Lowest energy at 1 flux quantum per cell in a rectangular lattice with plane group p2mm

A spinless charge in the infinite plane has H = (−i∇ − A)² + V, with

V = 0.2 C₁ − 0.2 C₂ − 0.2 C₃
C₁ = cos x
C₂ = cos y
C₃ = cos x cos y

The coordinates are the phases bᵢ·r of the cell's reciprocal basis, so ∇² = ∂x² + 1.5∂y², with energies in units of ħ²b₁²/2m. Reciprocal vectors G = (h, j) have integer entries, and |G|² = h² + 1.5j². Lengths are in units of 1/b₁. The field B = curl A is uniform, and B times the cell's area is 2π × 1. Bound the bottom E₀ of the spectrum.

Bounds are rounded outwards (lower ones down, upper ones up) unless marked ≈, and the factors exp(−X/2) and √(1 − exp(−X)) below are rounded up. Percentages come from the printed numbers.

The cell's area is 4π²/√1.5, so B ≈ 0.1949242, and without V the Landau levels are (2n + 1)B. Term by term V ≥ −(0.2×1 + 0.2×1 + 0.2×1) = −0.6, and subdividing the cell proves V ≥ v = −0.201. Hence E₀ ≥ B + v ≥ −0.007. By the diamagnetic inequality, E₀ is also at least its value with no field, which plane waves put above −0.033. To mix the two, let K = (−i∇ − A)² ≥ B and write H = 0.8K + (0.2K + V). The bracket is at least the bottom of −0.2∇² + V, which plane waves put above −0.096. So E₀ ≥ 0.8B − 0.096 ≥ 0.059, better than either.

Let P project on the lowest Landau level. It turns a wave exp(iG·r) into exp(−X/2) times a unitary, with X = |G|²/2B. These are the waves of V and V²:

wave | G² | sum of coefficients' sizes ≤ | X | exp(−X/2) ≤
C₁ | 1 | 1 | 2.565 | 0.278
C₂ | 1.5 | 1 | 3.848 | 0.147
C₃ | 2.5 | 1 | 6.41 | 0.041
C₄ = cos 2x | 4 | 1 | 10.3 | 0.006
C₅ = cos 2x cos y | 5.5 | 1 | 14.1 | 0.001
C₆ = cos 2y | 6 | 1 | 15.4 | 0.001
C₇ = cos x cos 2y | 7 | 1 | 18.0 | 0.001
C₈ = cos 2x cos 2y | 10 | 1 | 25.7 | 0.001

So ‖PVP‖ ≤ 0.2×0.278 + 0.2×0.147 + 0.2×0.041 = 0.0932. Each wave leaks out of the level with amplitude √(1 − exp(−X)), so the squared coupling to higher levels is at most (0.2×0.961 + 0.2×0.99 + 0.2×1)² ≤ 0.3484. It's also at most ‖PV²P‖, and
V² = 0.05 + 0.04 C₁ − 0.04 C₂ − 0.08 C₃ + 0.03 C₄ − 0.04 C₅ + 0.03 C₆ + 0.04 C₇ + 0.01 C₈
makes that at most 0.05 + 0.04×0.278 + 0.04×0.147 + 0.08×0.041 + 0.03×0.006 + 0.04×0.001 + 0.03×0.001 + 0.04×0.001 + 0.01×0.001 ≤ 0.0706. The two blocks of H are at least B − 0.0932 ≥ 0.1017 and 3B + v ≥ 0.3837. The 2×2 matrix with that diagonal and squared coupling 0.0706 gives E₀ ≥ −0.059, which is no improvement. From above, the level's Gaussian state damps each wave by exp(−X). Centred at (1, 0)π, where C₁ ≈ −1.00, C₂ ≈ 1.00 and C₃ ≈ −1.00, it gives E₀ ≤ 0.176.

The unitaries for (1, 0) and (0, 1) commute up to exp(±2πi × 1), so they reduce to plain phases exp(iθ₁) and exp(iθ₂). Now let P keep N levels. At each θ, Ritz's method gives an upper bound. Any E < (2N + 1)B + v is a lower one if no eigenvalue falls below it on subtracting [PV²P − (PVP)²]/[(2N + 1)B + v − E] (Schur). The best state's energy is stationary in θ, so a grid of half-spacing δ misses it by at most ½Σ|V(G)|(|h| + |j|)²δ² ≈ 0.600δ², an allowance that the lower bounds include.

N | (2N + 1)B + v | E₀ ≥ | E₀ ≤ | width/(B − E₀) | allowance for θ | time
1 | 0.38 | 0.033 | 0.103 | 69% | 0.0020 | 1.1 s
2 | 0.77 | 0.071 | 0.103 | 31% | 0.00023 | 0.6 s
4 | 1.55 | 0.087 | 0.102 | 15% | 0.00023 | 0.5 s
8 | 3.11 | 0.0925 | 0.0956 | 3.0% | 2.5×10⁻⁵ | 0.6 s
32 | 12.47 | 0.092958 | 0.092984 | 0.026% | 2.5×10⁻⁵ | 1.2 s

So 0.092958 ≤ E₀ ≤ 0.092984, and the lattice lowers the energy by between 0.101940 and 0.101967. The table's percentages take B − E₀ as 0.101940. The lowest level's upper bound alone finds 90% of the proved 0.101940. At other fields:

flux quanta | B | E₀ | B − E₀
0 | 0 | [−0.033, −0.032] | [0.032, 0.033]
1 | 0.1949242 | [0.092958, 0.092984] | [0.101940, 0.101967]
2 | 0.3898 | [0.255, 0.256] | [0.133, 0.135]